A ground-state mean from energy bounds: the XY model on a star with three arms

Each site has a spin ½ with Pauli matrices X, Y, Z, and a string is a product of these. Enclose ⟨O⟩ in any ground state, for
  (a) H = −2X₁X₂ − 2X₁X₃ − 2X₁X₄ − Y₁Y₂ − Y₁Y₃ − Y₁Y₄
    O = X₁X₂ + X₁X₃ + X₁X₄
  (b) H = X₁X₂ + X₁X₃ + X₁X₄ + 2Y₁Y₂ + 2Y₁Y₃ + 2Y₁Y₄
    O = −X₁X₂
  (c) H = 3X₁X₂ + 3X₁X₃ + 3X₁X₄ − Y₁Y₂ − Y₁Y₃ − Y₁Y₄
    O = Y₁Y₃

Bounds are rounded outwards (lower ones down, upper ones up). Percentages come from the rounded numbers as printed.

(a) For an upper bound, start from the uniform mixture with X₁X₂ = X₁X₃ = X₁X₄ = 1. With c = cos θ and s = sin θ, U = exp(iθG/2) has U†PU = cP + i·sPG if P anticommutes with G. Apply U in turn for
  G = Z₁X₃Y₄, c₁ = 24/25, s₁ = −7/25
  G = Z₁Y₃X₄, c₂ = 24/25, s₂ = −7/25
  G = Z₁Y₂X₄, c₃ = 40/41, s₃ = −9/41
Only products of the fixed strings have nonzero means in the starting state, so ⟨X₁X₂⟩ = c₁c₂ = 576/625, ⟨X₁X₃⟩ = c₁c₃ = 192/205, ⟨X₁X₄⟩ = c₂c₃ = 192/205, ⟨Y₁Y₂⟩ = −c₂s₃ = 216/1025, ⟨Y₁Y₃⟩ = −s₂c₃ = 56/205, ⟨Y₁Y₄⟩ = −s₁ = 7/25. This gives ⟨H⟩ = −2·(576/625) − 2·(192/205) − 2·(192/205) − 216/1025 − 56/205 − 7/25 ≤ −6.3534.

If K = H + λO has ⟨K⟩ ≥ L in every state, then in a ground state λ⟨O⟩ is at least L minus the trial energy.

For λ = 1, K = −X₁X₂ − X₁X₃ − X₁X₄ − Y₁Y₂ − Y₁Y₃ − Y₁Y₄. On any set of mutually anticommuting strings P, Σ⟨P⟩² ≤ 1, because the operator Σ⟨P⟩P has the mean Σ⟨P⟩² and squares to that same number. These inequalities can be added with weights. The weighted sets
  1 × {X₁X₃, Y₁Y₂}
  1 × {X₁X₄, Y₁Y₃}
  1 × {X₁X₂, Y₁Y₄}
add up to ⟨X₁X₂⟩² + ⟨X₁X₃⟩² + ⟨X₁X₄⟩² + ⟨Y₁Y₂⟩² + ⟨Y₁Y₃⟩² + ⟨Y₁Y₄⟩² ≤ 3. By Cauchy–Schwarz, with each squared coupling divided by its coefficient in that sum,
  ⟨K⟩² ≤ 3·(1 + 1 + 1 + 1 + 1 + 1) = 18,
so ⟨O⟩ ≥ (−√18 + 6.3534) ≥ 2.110.

For λ = −4, K = −6X₁X₂ − 6X₁X₃ − 6X₁X₄ − Y₁Y₂ − Y₁Y₃ − Y₁Y₄. The weighted sets
  1 × {X₁X₃, Y₁Y₂}
  1 × {X₁X₄, Y₁Y₃}
  1 × {X₁X₂, Y₁Y₄}
add up to ⟨X₁X₂⟩² + ⟨X₁X₃⟩² + ⟨X₁X₄⟩² + ⟨Y₁Y₂⟩² + ⟨Y₁Y₃⟩² + ⟨Y₁Y₄⟩² ≤ 3. By Cauchy–Schwarz,
  ⟨K⟩² ≤ 3·(36 + 36 + 36 + 1 + 1 + 1) = 333,
so ⟨O⟩ ≤ (√333 − 6.3534)/4 ≤ 2.974.

Hence 2.110 ≤ ⟨O⟩ ≤ 2.974, which is 14% of [−3, 3]. Numerically (uncertified) ⟨O⟩ ≈ 2.732.

(b) For an upper bound, start from the uniform mixture with Y₁Y₂ = Y₁Y₃ = Y₁Y₄ = −1. Apply U in turn for
  G = Z₁X₃Y₄, c₁ = 24/25, s₁ = 7/25
  G = Z₁X₂Y₃, c₂ = 24/25, s₂ = 7/25
  G = Z₁Y₃X₄, c₃ = 40/41, s₃ = 9/41
Then ⟨X₁X₂⟩ = −s₂c₃ = −56/205, ⟨X₁X₃⟩ = −s₁ = −7/25, ⟨X₁X₄⟩ = −c₂s₃ = −216/1025, ⟨Y₁Y₂⟩ = −c₁c₃ = −192/205, ⟨Y₁Y₃⟩ = −c₂c₃ = −192/205, ⟨Y₁Y₄⟩ = −c₁c₂ = −576/625. This gives ⟨H⟩ = −56/205 − 7/25 − 216/1025 + 2·(−192/205) + 2·(−192/205) + 2·(−576/625) ≤ −6.3534.

For λ = 1, K = X₁X₃ + X₁X₄ + 2Y₁Y₂ + 2Y₁Y₃ + 2Y₁Y₄. The weighted sets
  1 × {X₁X₃, Y₁Y₂}
  1 × {X₁X₄, Y₁Y₂}
  2 × {X₁X₄, Y₁Y₃}
  2 × {X₁X₃, Y₁Y₄}
add up to 3⟨X₁X₃⟩² + 3⟨X₁X₄⟩² + 2⟨Y₁Y₂⟩² + 2⟨Y₁Y₃⟩² + 2⟨Y₁Y₄⟩² ≤ 6. By Cauchy–Schwarz,
  ⟨K⟩² ≤ 6·(1/3 + 1/3 + 4/2 + 4/2 + 4/2) = 40,
so ⟨O⟩ ≥ (−√40 + 6.3534) ≥ 0.028.

For λ = −3, K = 4X₁X₂ + X₁X₃ + X₁X₄ + 2Y₁Y₂ + 2Y₁Y₃ + 2Y₁Y₄. The weighted sets
  1 × {X₁X₃, Y₁Y₂}
  2 × {X₁X₂, Y₁Y₃}
  1 × {X₁X₄, Y₁Y₂}
  2 × {X₁X₂, Y₁Y₄}
add up to 4⟨X₁X₂⟩² + ⟨X₁X₃⟩² + ⟨X₁X₄⟩² + 2⟨Y₁Y₂⟩² + 2⟨Y₁Y₃⟩² + 2⟨Y₁Y₄⟩² ≤ 6. By Cauchy–Schwarz,
  ⟨K⟩² ≤ 6·(16/4 + 1 + 1 + 4/2 + 4/2 + 4/2) = 72,
so ⟨O⟩ ≤ (√72 − 6.3534)/3 ≤ 0.711.

Hence 0.028 ≤ ⟨O⟩ ≤ 0.711, which is 34% of [−1, 1]. Numerically ⟨O⟩ ≈ 0.333.

(c) For an upper bound, start from the uniform mixture with X₁X₂ = X₁X₃ = X₁X₄ = −1. Apply U in turn for
  G = Z₁X₃Y₄, c₁ = 40/41, s₁ = 9/41
  G = Z₁Y₃X₄, c₂ = 40/41, s₂ = 9/41
  G = Z₁Y₂X₄, c₃ = 40/41, s₃ = 9/41
Then ⟨X₁X₂⟩ = −c₁c₂ = −1600/1681, ⟨X₁X₃⟩ = −c₁c₃ = −1600/1681, ⟨X₁X₄⟩ = −c₂c₃ = −1600/1681, ⟨Y₁Y₂⟩ = c₂s₃ = 360/1681, ⟨Y₁Y₃⟩ = s₂c₃ = 360/1681, ⟨Y₁Y₄⟩ = s₁ = 9/41. This gives ⟨H⟩ = 3·(−1600/1681) + 3·(−1600/1681) + 3·(−1600/1681) − 360/1681 − 360/1681 − 9/41 ≤ −9.2141.

For λ = 1, K = 3X₁X₂ + 3X₁X₃ + 3X₁X₄ − Y₁Y₂ − Y₁Y₄. The weighted sets
  1 × {X₁X₃, Y₁Y₂}
  2 × {X₁X₄, Y₁Y₂}
  2 × {X₁X₂, Y₁Y₄}
  1 × {X₁X₃, Y₁Y₄}
add up to 2⟨X₁X₂⟩² + 2⟨X₁X₃⟩² + 2⟨X₁X₄⟩² + 3⟨Y₁Y₂⟩² + 3⟨Y₁Y₄⟩² ≤ 6. By Cauchy–Schwarz,
  ⟨K⟩² ≤ 6·(9/2 + 9/2 + 9/2 + 1/3 + 1/3) = 85,
so ⟨O⟩ ≥ (−√85 + 9.2141) ≥ −0.006.

For λ = −3, K = 3X₁X₂ + 3X₁X₃ + 3X₁X₄ − Y₁Y₂ − 4Y₁Y₃ − Y₁Y₄. The weighted sets
  1 × {X₁X₃, Y₁Y₂}
  2 × {X₁X₂, Y₁Y₃}
  2 × {X₁X₄, Y₁Y₃}
  1 × {X₁X₃, Y₁Y₄}
add up to 2⟨X₁X₂⟩² + 2⟨X₁X₃⟩² + 2⟨X₁X₄⟩² + ⟨Y₁Y₂⟩² + 4⟨Y₁Y₃⟩² + ⟨Y₁Y₄⟩² ≤ 6. By Cauchy–Schwarz,
  ⟨K⟩² ≤ 6·(9/2 + 9/2 + 9/2 + 1 + 16/4 + 1) = 117,
so ⟨O⟩ ≤ (√117 − 9.2141)/3 ≤ 0.535.

Hence −0.006 ≤ ⟨O⟩ ≤ 0.535, which is 27% of [−1, 1]. Numerically ⟨O⟩ ≈ 0.207.